Boundary terms in a cluster bound for the periodic Anderson model on the strained honeycomb lattice at n = 2

Spin-½ electrons move on an infinite two-dimensional lattice with sites A and B in each cell. Each site i also has a second orbital, labelled i′. Each cell's bonds, with the far end's cell offset in brackets, are of two types:
  α (zigzag chains): B–A(1,0), B–A(0,1), with t = 1
  β (between chains): A–B, with t = 0.7
Each site has three bonds.

  H = −Σ_bonds t T_ij + Σ_sites [U₂ d_i′ + ε′ n_i′ − v T_ii′],

with T_ij = Σ_σ (c†_iσ c_jσ + h.c.), n_i = n_i↑ + n_i↓ and d_i = n_i↑ n_i↓. Here U₂ = 8, ε′ = −2 and v = 0.5. There are n = 2 electrons per site, or 4 per cell, and e is the ground-state energy per site.

Take the cluster A00 B00 A01, with sites numbered 1 to 3 in that order. Sites are named by position, so B10 is site B of cell (1,0). Which equalities between the means of equivalent operators raise its lower bound on e most, starting from equal weights?

Bounds are rounded outwards (lower ones down, upper ones up). Gaps and percentages come from the printed numbers.

Averaging a ground state over the lattice's symmetries keeps its energy and gives equivalent terms equal means. All sites are equivalent. So if a cluster operator h has the same total coefficient, for each type of term, as one cell of H − μ Σ (n_i + n_i′), then 2e − 4μ = ⟨h⟩, which is at least the lowest level λ of h over all sectors of particle number and Sᶻ. Each bound has its own best μ, and a cluster's means refer to a mixture of the lowest states of h with the right density. The cluster has the bonds α 23, β 12. Equal weights give
  h = −(1/3)(T_11′ + T_22′ + T_33′) − 2 T_23 − 0.7 T_12 + (16/3)(d_1′ + d_2′ + d_3′) − (4/3)(n_1′ + n_2′ + n_3′) − μ[(2/3)(n_1 + n_1′ + n_2 + n_2′ + n_3 + n_3′)],
and e ≥ −4.2371 at μ ≈ 0.00. The largest sector has 400 states. Some of the means that should agree are (uncertified)
  n_1′ 0.932, n_2′ 0.997, n_3′ 0.994;
  T_11′ 0.988, T_22′ 0.158, T_33′ 0.181;
  n_1 1.063, n_2 1.003, n_3 1.011.

Upper bounds come from trial states. Uncorrelated sites, filled at random so as to minimize just the on-site terms, have energy about −2.2971. A Hartree–Fock state (local spins up to 0.49 per orbital, hardly any net spin) gives e ≤ −3.4911. Separate strips holding 5/6 of the bonds, in matrix-product states of bond dimension 50, give e ≤ −3.3970. A gap is the distance from a lower bound to −3.4911, relative to the energy −2.2971 + 3.4911 = 1.1940 gained over the uncorrelated sites.

If operators F and G are equivalent in the lattice, a multiple of F − G may be added to h, and the best one forces ⟨F⟩ = ⟨G⟩. We write S_i for the spin at i, X_ij = Σ_σ (c†_iσ c_jσ + h.c.) n_i,−σ and Y_ij = Σ_σ (c†_iσ c_jσ + h.c.)(n_i,−σ − n_j,−σ)². For the five types of operator whose means disagree most, among simple ones on up to three orbitals, imposing just the most violated relation gives
  Y_11′ − Y_22′, with mean 0.867: e ≥ −4.1791;
  n_2′ T_11′ − n_1′ T_22′, with mean 0.837: e ≥ −4.1841;
  T_11′ − T_22′, with mean 0.830: e ≥ −4.1838;
  n_2 T_11′ − n_1 T_22′, with mean 0.822: e ≥ −4.1904;
  X_11′ − X_22′, with mean 0.623: e ≥ −4.1894.
Each step below makes such trials and keeps the best, reoptimizing all coefficients. An arrow is a translation, and ~ another symmetry.
step | F | G | their sites | ⟨F⟩, ⟨G⟩ before | both after | lower bound | its rise as a share of the starting gap
1 | Y_11′ | Y_22′ | A00 ~ B00 | 0.949, 0.082 | 0.120 | −4.1791 | 7.8%
2 | n_1′ S_2·S_2′ | n_2′ S_1·S_1′ | A00 B00 ~ B00 A00 | −0.016, −0.136 | −0.017 | −4.1750 | 0.5%
3 | n_2′ T_11′ | n_1′ T_22′ | B00 A00 ~ A00 B00 | 0.286, 0.176 | 0.206 | −4.1734 | 0.2%
4 | n_3′ S_2·S_2′ | n_2′ S_3·S_3′ | A01 B00 ~ B00 A01 | −0.014, −0.067 | −0.024 | −4.1698 | 0.5%
5 | X_21′ | X_12′ | B00 A00 ~ A00 B00 | −0.005, −0.027 | −0.007 | −4.1697 | 0.01%
6 | X_2′2 | X_1′1 | B00 ~ A00 | 0.079, 0.058 | 0.070 | −4.1694 | 0.04%

At step 2 the largest mismatch, 0.134 between T_11′ and T_33′, would have gained 0.0019, against 0.0041 for the one kept. Steps 1, 2, 3, 4, 5 and 6 bring in operators that h did not contain. Rounded to three decimals, the final certificate, at μ = 0.012, adds to h
  0.002(Y_11′ − Y_22′) + 0.094(n_1′ S_2·S_2′ − n_2′ S_1·S_1′) + 0.134(n_2′ T_11′ − n_1′ T_22′) + 0.213(n_3′ S_2·S_2′ − n_2′ S_3·S_3′) + 0.013(X_21′ − X_12′) + 0.067(X_2′2 − X_1′1).
With 0, 1, 2, … electrons the lowest levels are about 0.00, −2.25, −4.49, −5.98, −7.31, −8.387, −8.387, −8.387, −6.50, −4.18, −0.21, 3.81, 7.90. The proved minimum gives e ≥ [−8.3869 + 0.012 × 4]/2 ≥ −4.1695. A separate certificate, not shown, has less rounded coefficients, and its own minimum over all particle numbers gives −4.1694.

Optimizing the weights of H's terms imposes 8 relations and gives −4.1754. Whole families (on any orbitals, primed or not), with P_ij = c†_i↑ c†_i↓ c_j↓ c_j↑ + h.c., S_ij = ½ c†_i σ c_j + h.c. (σ being the Pauli matrices) and R_kij = c†_k↑ c†_k↓ (c_i↓ c_j↑ + c_j↓ c_i↑) + h.c., add to that:
family | more relations | lower bound | share of that gap closed
+ S_i·S_j | 4 | −4.1679 | 1.1%
+ n_k S_i·S_j | 12 | −4.1679 | 1.1%
+ d_k S_i·S_j | 12 | −4.1699 | 0.8%
+ n_i n_j | 4 | −4.1716 | 0.6%
+ P_ij | 4 | −4.1718 | 0.5%
+ n_i d_j | 12 | −4.1720 | 0.5%
+ X_ij | 12 | −4.1722 | 0.5%
+ n_k n_i n_j | 4 | −4.1725 | 0.4%
+ d_k T_ij | 12 | −4.1726 | 0.4%
+ d_i | 2 | −4.1729 | 0.4%
+ Y_ij | 4 | −4.1730 | 0.4%
+ n_k T_ij | 12 | −4.1734 | 0.3%
+ T_ij | 2 | −4.1740 | 0.2%
+ S_k·S_ij | 12 | −4.1744 | 0.1%
+ d_i d_j | 4 | −4.1745 | 0.1%
+ R_kij | 12 | −4.1746 | 0.1%
+ the families on up to two orbitals together | 48 | −4.1666 | 1.3%
+ the families on up to three orbitals together | 124 | −4.1666 | 1.3%
The first eight families' largest mismatches at the optimized weights are S_2·S_2′ −0.016 against S_3·S_3′ −0.087; n_3 S_2·S_2′ −0.017 against n_2 S_3·S_3′ −0.090; d_1 S_1′·S_2′ −0.042 against d_2 S_1′·S_2′ −0.182; n_3 n_3′ 0.994 against n_1 n_1′ 0.988; P_11′ 0.009 against P_33′ 0.005; n_2′ d_2 0.248 against n_1′ d_1 0.057; X_11′ 0.154 against X_22′ 0.117; n_2 n_3 n_3′ 0.572 against n_2 n_2′ n_3 0.563.
The last row took 9 s from a warm start, and the six chosen relations reach 96% of its gain over their starting point.

The gap 0.6755 of the best bound splits among the terms of H by the difference of their uncertified means:
term | coefficient per site | mean in the bound | in the best trial state | part of the gap
d_i′ | 8 | 0.00210 | 0.00257 | 0.0038
n_i′ | −2 | 0.99407 | 0.98993 | 0.0083
T_ii′ | −0.5 | 0.19818 | 0.23413 | −0.0180
T_ij on α bonds | −1 | 1.86742 | 1.13496 | 0.7325
T_ij on β bonds | −0.35 | 0.65358 | 0.79950 | −0.0511

Result: −4.1666 ≤ e ≤ −3.4911, a gap of 57%. The lower bound comes from adding the families on up to two orbitals together, by a separate certificate that is not shown.